Eleven strictly correlated dipoles in a power-law dot

In the continuous plane, eleven dipoles have a density ρ ∝ (1 + r²/4)⁻⁵. Pairs at distance d repel with w = 1/d³. V is the least mean repulsion of any plan, a joint distribution of the 11 positions with density ρ.

Bounds on V are rounded outwards (lower ones down, upper ones up), and percentages come from the printed numbers unless stated otherwise.

A first bound uses only ∫r²ρ = 11·(4/3) = 44/3. As Σ_{i<j} d² = 11Σ|r_i|² − |Σr_i|², the mean d² of the 55 pairs is at most (1/5)·(44/3) ≈ 2.93, and since w is falling and convex in d², V is at least 55 times w at that d²: V ≥ 10.9.

Upper bounds. The mean number N(r) within r is 1, 2, … at r = 0.311, 0.454, 0.576, 0.692, 0.809, 0.934, 1.07, 1.24, 1.46, 1.81. Cut ρ into 2200 thin annuli of equal weight, deal them into 200 equally likely configurations, optimize each one's angles and rotate it at random. Placing dipoles at N(r) = t, 1 + t, 2 + t, … for 0 < t < 1 gives V ≤ 57.754, the zigzag t, 2 − t, 2 + t, 4 − t, 4 + t, … gives 55.899, and annealing the deal gives 55.082 (8 s).

Lower bounds. Suppose w ≥ g = u(r) + u(r′) + Σ_{l≤L} K_l(r, r′) cos lθ at all radii and mutual angles θ, where each kernel K_l is positive semidefinite. Summed over all pairs and self-pairs, its term is a sum of squared multipole moments, which average at least those of ρ (zero for l > 0). So V ≥ 10∫ρu + ½∬ρρK₀ − ½Σ∫ρK_l(r, r). A semidefinite program finds g in 20 radial splines, and interval arithmetic checks it everywhere, lowering it slightly where needed. Gaps to the best plan are relative to its repulsion:
L | unknowns | V ≥ | gap | time | g at r = r′ = 0.87
0 | 210 | 22.397 | 59% | 6 s | 0.190
1 | 420 | 40.523 | 26% | 12 s | 0.516 + 0.540 cos θ
2 | 630 | 49.714 | 9.7% | 17 s | 0.944 + 1.243 cos θ + 0.488 cos 2θ
3 | 840 | 53.811 | 2.3% | 20 s | 1.402 + 2.032 cos θ + 1.036 cos 2θ + 0.389 cos 3θ
4 | 1050 | 54.859 | 0.40% | 20 s | 1.732 + 2.545 cos θ + 1.464 cos 2θ + 0.657 cos 3θ + 0.196 cos 4θ
6 | 1470 | 54.964 | 0.21% | 40 s | 1.837 + 2.705 cos θ + 1.598 cos 2θ + 0.764 cos 3θ + 0.273 cos 4θ + 0.054 cos 5θ + 0.002 cos 6θ
8 | 1890 | 54.972 | 0.20% | 57 s | 1.843 + 2.714 cos θ + 1.603 cos 2θ + 0.774 cos 3θ + 0.278 cos 4θ + 0.060 cos 5θ + 0.004 cos 6θ + 0.001 cos 7θ + 0.004 cos 8θ
12 | 2730 | 54.984 | 0.18% | 110 s | 1.849 + 2.725 cos θ + 1.606 cos 2θ + 0.776 cos 3θ + 0.286 cos 4θ + 0.061 cos 5θ + 0.005 cos 6θ + 0.001 cos 7θ + 0.006 cos 8θ + 0.004 cos 9θ
Terms of g under 0.0005 in size are left out.

So 54.984 ≤ V ≤ 55.082. What follows is uncertified. In the best plan, multipole fluctuations account for 7% of the unrounded gap (l = 0), 7% (l = 1) and 6% (l = 2). The rest is any other l, w − g on the plan's pairs, and discretization.

The bound's derivative approximates the Kantorovich potential v = δV/δρ; a trap −v would balance the repulsion. The last three columns are averages over the best plan, for a dipole at r and for the count within r:
r | N(r) | ρ | v − v(2.6) | outward force | distance to nearest neighbour | count's variance
0.14 | 0.21 | 3.4 | 34.6 | 15 | 0.60 | 0.17
0.24 | 0.61 | 3.3 | 32.4 | 25 | 0.59 | 0.24
0.41 | 1.67 | 2.9 | 27.1 | 34 | 0.60 | 0.40
0.55 | 2.78 | 2.4 | 22.1 | 35 | 0.61 | 0.25
0.68 | 3.90 | 2.0 | 17.6 | 33 | 0.64 | 0.48
0.8 | 4.92 | 1.7 | 13.9 | 28 | 0.66 | 0.63
0.94 | 6.05 | 1.3 | 10.4 | 23 | 0.71 | 0.05
1.1 | 7.18 | 0.93 | 7.27 | 17 | 0.77 | 0.61
1.3 | 8.31 | 0.60 | 4.62 | 11 | 0.86 | 0.34
1.5 | 9.15 | 0.38 | 2.92 | 7.0 | 0.98 | 0.20
2.1 | 10.44 | 0.085 | 0.639 | 2.0 | 1.4 | 0.36
2.6 | 10.79 | 0.025 | 0 | 0.79 | 1.8 | 0.17

How closely the rounded series for g follow w at r = r′ = 0.87 (rounded and not yet lowered, they can slightly exceed it):
θ | w | L = 1 | L = 2 | L = 4 | L = 12
15° | 85.361 | 1.038 | 2.567 | 6.021 | 6.573
30° | 10.949 | 0.984 | 2.264 | 4.570 | 4.807
45° | 3.387 | 0.898 | 1.823 | 2.871 | 2.908
60° | 1.519 | 0.786 | 1.322 | 1.518 | 1.519
75° | 0.841 | 0.656 | 0.843 | 0.756 | 0.816
90° | 0.537 | 0.516 | 0.456 | 0.464 | 0.530
105° | 0.380 | 0.376 | 0.200 | 0.368 | 0.381
120° | 0.292 | 0.246 | 0.079 | 0.287 | 0.292
150° | 0.211 | 0.048 | 0.112 | 0.162 | 0.195
180° | 0.190 | −0.024 | 0.189 | 0.190 | 0.185

Each program's dual is a relaxed pair distribution. In any plan 11 + 2⟨Σ_{i<j} cos lθ⟩ is a mean square, but these distributions need to keep it nonnegative only for l ≤ L:
l | L = 1 | L = 2 | L = 4 | L = 12 | plan
1 | 0.3 | 0.3 | 0.6 | 0.7 | 1.1
2 | −91 | 1.1 | 0.6 | 0.7 | 0.5
3 | 36 | −75 | 1.7 | 1.0 | 1.0
4 | 100 | 49 | 6 | 8 | 9
5 | −29 | 12 | −12 | 1.9 | 1.1
6 | −58 | 70 | 53 | 33 | 39

Some of the plan's configurations, as radii and angles from the outermost, with their repulsion before rounding:
1.6 at 0°, 1.6 at 78°, 1.3 at 287°, 1.3 at 150°, 1.2 at 218°, 0.73 at 38°, 0.66 at 331°, 0.65 at 106°, 0.53 at 259°, 0.52 at 179°, 0.097 at 35°: repulsion 56.0
1.9 at 0°, 1.5 at 81°, 1.4 at 281°, 1.1 at 149°, 1.1 at 214°, 0.80 at 34°, 0.78 at 329°, 0.58 at 99°, 0.55 at 263°, 0.42 at 180°, 0.17 at 6°: repulsion 55.5
2.1 at 0°, 1.8 at 91°, 1.3 at 287°, 1.2 at 159°, 0.97 at 223°, 0.89 at 43°, 0.75 at 340°, 0.68 at 106°, 0.46 at 273°, 0.40 at 179°, 0.22 at 35°: repulsion 55.0
2.4 at 0°, 1.9 at 98°, 1.3 at 287°, 1.1 at 163°, 0.95 at 46°, 0.92 at 226°, 0.79 at 343°, 0.68 at 107°, 0.44 at 280°, 0.36 at 179°, 0.26 at 36°: repulsion 54.6
4.2 at 0°, 1.7 at 102°, 1.4 at 280°, 0.98 at 43°, 0.97 at 160°, 0.90 at 339°, 0.89 at 222°, 0.62 at 101°, 0.50 at 281°, 0.30 at 20°, 0.29 at 182°: repulsion 54.1